The band edge of a layered potential

(a) A particle on the line has H = −d²/dx² + V (ħ²/2m = 1). V is periodic, and each period has layers of widths w = (1/2, 1/2, 1/2, 1/2) and heights h = (0, 4, 8, 4). Enclose the bottom E₀ of the spectrum.
(b) As in (a), with h = (0, 6, 8, 4).
(c) As in (a), with h = (0, 10, 8, 4).

Bounds are rounded outwards (lower ones down, upper ones up), the free gap is rounded down, and the rank-one test's sum is rounded up. Percentages come from the rounded numbers as printed.

(a) The bottom belongs to a periodic function, and H ≥ V + W′ − W² for any W. The mean of V is μ = (2 + 4 + 2)/2 = 4, an upper bound. With W′ = μ − V, W passes the interfaces at 0, 2, 2, 0, 0 plus a constant, so centring it gives E₀ ≥ 4 − 1² = 3.

On one period −d²/dx² ≥ Δ(1 − |1⟩⟨1|), with Δ ≤ 4π²/(Σw)², the free gap, and |1⟩ the normalized constant. By Cauchy–Schwarz, H ≥ E if E < Δ and Σw/(h + Δ − E) ≤ Σw/Δ. Here π² > 19/2 = Δ, and E = 25/8 passes the rank-one test: 4/51 + 4/83 + 4/115 + 4/83 ≤ 0.2096 ≤ 4/19. So E₀ ≥ 25/8 = 3.125.

For an upper bound let g be periodic with mean zero and g″ = V − μ, so that ∫Vg = −∫g′². At depth t in each layer, the first-order correction is
  g = 1/4 + t − 2t²: ∫g′² = 1/6, ∫g² = 9/160
  g = 1/4 − t: ∫g′² = 1/2, ∫g² = 1/96
  g = −1/4 − t + 2t²: ∫g′² = 1/6, ∫g² = 9/160
  g = t − 1/4: ∫g′² = 1/2, ∫g² = 1/96
In all ∫g′² = 4/3, ∫g² = 2/15 and ∫(V − μ)g² = 0. So 1 + g gives E₀ ≤ 4 + (−4/3)/(2 + 2/15) = 27/8 = 3.375.

So 3.125 ≤ E₀ ≤ 3.375, a gap of 39% of the depth below V's mean (0.636). Numerically (uncertified) E₀ ≈ 3.3641. On the same scale the lower bounds 3.000 and 3.125 miss it by 57% and 38%, and the upper bounds 4.000 and 3.375 by 100% and 1.7%.

(b) The mean of V is μ = (3 + 4 + 2)/2 = 9/2, an upper bound. With W′ = μ − V, W passes the interfaces at 0, 9/4, 3/2, −1/4, 0 plus a constant, so centring it gives E₀ ≥ 9/2 − (5/4)² = 47/16 > 2.937.

Here π² > 19/2 = Δ, and E = 55/16 passes the rank-one test: 8/97 + 8/193 + 8/225 + 8/161 ≤ 0.2092 ≤ 4/19. So E₀ ≥ 55/16 > 3.437.

At depth t in each layer, the first-order correction is
  g = 5/16 + 7t/8 − 9t²/4: ∫g′² = 31/128, ∫g² = 931/15360
  g = 3/16 − 11t/8 + 3t²/4: ∫g′² = 67/128, ∫g² = 229/15360
  g = −5/16 − 5t/8 + 7t²/4: ∫g′² = 61/384, ∫g² = 273/5120
  g = −3/16 + 9t/8 − t²/4: ∫g′² = 193/384, ∫g² = 67/5120
In all ∫g′² = 137/96, ∫g² = 109/768 and ∫(V − μ)g² = −9/128. So 1 + g gives E₀ ≤ 9/2 + (−137/96 − 9/128)/(2 + 109/768) = 2501/658 < 3.801.

So 3.437 ≤ E₀ ≤ 3.801, a gap of 51% of the depth below V's mean (0.708). Numerically (uncertified) E₀ ≈ 3.7916. On the same scale the lower bounds 2.937 and 3.437 miss it by 121% and 50%, and the upper bounds 4.500 and 3.801 by 100% and 1.3%.

(c) The mean of V is μ = (5 + 4 + 2)/2 = 11/2, an upper bound. With W′ = μ − V, W passes the interfaces at 0, 11/4, 1/2, −3/4, 0 plus a constant, so centring it gives E₀ ≥ 11/2 − (7/4)² = 39/16 > 2.437.

Here π² > 19/2 = Δ, and E = 19/5 passes the rank-one test: 5/57 + 5/157 + 5/137 + 5/97 ≤ 0.2077 ≤ 4/19. So E₀ ≥ 19/5 = 3.8.

At depth t in each layer, the first-order correction is
  g = 7/16 + 5t/8 − 11t²/4: ∫g′² = 229/384, ∫g² = 377/5120
  g = 1/16 − 17t/8 + 9t²/4: ∫g′² = 91/128, ∫g² = 781/15360
  g = −7/16 + t/8 + 5t²/4: ∫g′² = 133/384, ∫g² = 53/1024
  g = −1/16 + 11t/8 − 3t²/4: ∫g′² = 67/128, ∫g² = 529/15360
In all ∫g′² = 209/96, ∫g² = 809/3840 and ∫(V − μ)g² = −63/640. So 1 + g gives E₀ ≤ 11/2 + (−209/96 − 63/640)/(2 + 809/3840) = 75903/16978 < 4.471.

So 3.800 ≤ E₀ ≤ 4.471, a gap of 64% of the depth below V's mean (1.05). Numerically (uncertified) E₀ ≈ 4.4469. On the same scale the lower bounds 2.437 and 3.800 miss it by 191% and 62%, and the upper bounds 5.500 and 4.471 by 100% and 2.3%.